An SU(N) antiferromagnet on a graph of six sites and six bonds

Each site has one of N colours A, B, …, and Pᵢⱼ swaps two sites. Enclose the lowest eigenvalue E₀ of
  (a) H = 4P₁₂ + P₂₃ + 3P₂₄ + P₄₅ + 3P₄₆ + 3P₅₆, with N = 3
  (b) H = 2P₁₂ + 2P₂₃ + 4P₂₄ + P₄₅ + P₄₆ + 4P₅₆, with N = 3
  (c) H = 2P₁₂ + 2P₂₃ + 3P₂₄ + P₄₅ + P₄₆ + 2P₅₆, with N = 3
  (d) H = 2P₁₂ + 2P₂₃ + 2P₂₄ + P₄₅ + P₄₆ + P₅₆, with N = 3

Bounds are rounded outwards (lower ones down, upper ones up). Percentages come from the rounded numbers as printed.

(a) Each swap is ±1, so E₀ ≥ −15. A group of sites is classified by Young diagrams of at most N rows, written by their row lengths. The sum of the swaps of a new site with the group equals the content of the new box, its column minus its row (Jucys and Murphy). Too few colours forbid the lowest contents. Split H into the left sides of
  P₁₂ + P₂₃ + P₂₄ ≥ −2: site 2's box has content at least 1 − N = −2
  P₂₄ + P₄₅ + P₄₆ ≥ −2: site 4's box has content at least −2
  3P₁₂ + P₂₄ + 2P₄₆ + 3P₅₆ ≥ −9
The shared terms add up: 3 + 1 = 4 for P₁₂; 1 + 1 + 1 = 3 for P₂₄; 2 + 1 = 3 for P₄₆. So E₀ ≥ −13.

For an upper bound, take the antisymmetric states of colours ABC on sites 1, 2 and 3; ABC on sites 4, 5 and 6. A swap is −1 within a group, and between groups its mean is the chance that the two colours agree. So ⟨H⟩ = 4·(−1) − 1 + 3·(1/3) − 1 + 3·(−1) + 3·(−1) = −11.

Hence −13 ≤ E₀ ≤ −11, a gap of 13% of the trial energy's depth below the spectrum's mean (at 5). Numerically (uncertified) E₀ ≈ −11.7546, so the lower bound has 62% of the slack.

(b) Each swap is ±1, so E₀ ≥ −14. Split H into the left sides of
  2(P₁₂ + P₂₃ + P₂₄) ≥ −4: site 2's box has content at least −2
  P₂₄ + P₄₅ + P₄₆ ≥ −2: site 4's box has content at least −2
  P₂₄ + 4P₅₆ ≥ −5
Here 1 + 2 + 1 = 4 for P₂₄. So E₀ ≥ −11.

For an upper bound, take the antisymmetric states of colours ABC on sites 1, 2 and 3; ABC on sites 4, 5 and 6. So ⟨H⟩ = 2·(−1) + 2·(−1) + 4·(1/3) − 1 − 1 + 4·(−1) = −26/3 ≤ −8.6666.

Hence −11 ≤ E₀ ≤ −8.6666, a gap of 18% of the trial energy's depth below the spectrum's mean (at 14/3). Numerically E₀ ≈ −10.4244, so the upper bound has 75% of the slack.

(c) Each swap is ±1, so E₀ ≥ −11. Split H into the left sides of
  2(P₁₂ + P₂₃ + P₂₄) ≥ −4: site 2's box has content at least −2
  P₂₄ + P₄₅ + P₄₆ ≥ −2: site 4's box has content at least −2
  2P₅₆ ≥ −2
Here 2 + 1 = 3 for P₂₄. So E₀ ≥ −8.

For an upper bound, take the antisymmetric states of colours ABC on sites 1, 2 and 3; ABC on sites 4, 5 and 6. So ⟨H⟩ = 2·(−1) + 2·(−1) + 3·(1/3) − 1 − 1 + 2·(−1) = −7.

Hence −8 ≤ E₀ ≤ −7, a gap of 9.4% of the trial energy's depth below the spectrum's mean (at 11/3). Numerically E₀ ≈ −8.0000, so the upper bound has all of the slack.

(d) Each swap is ±1, so E₀ ≥ −9. Split H into the left sides of
  P₁₂ + P₂₃ + P₂₄ ≥ −2: site 2's box has content at least −2
  P₂₄ + P₄₅ + P₄₆ ≥ −2: site 4's box has content at least −2
  P₁₂ + P₂₃ + P₅₆ ≥ −3
Here 1 + 1 = 2 for P₁₂, P₂₃, P₂₄. So E₀ ≥ −7.

For an upper bound, take the antisymmetric states of colours ABC on sites 1, 2 and 3; ABC on sites 4, 5 and 6. So ⟨H⟩ = 2·(−1) + 2·(−1) + 2·(1/3) − 1 − 1 − 1 = −19/3 ≤ −6.3333.

Hence −7 ≤ E₀ ≤ −6.3333, a gap of 7.1% of the trial energy's depth below the spectrum's mean (at 3). Numerically E₀ ≈ −6.7720, so the upper bound has 66% of the slack.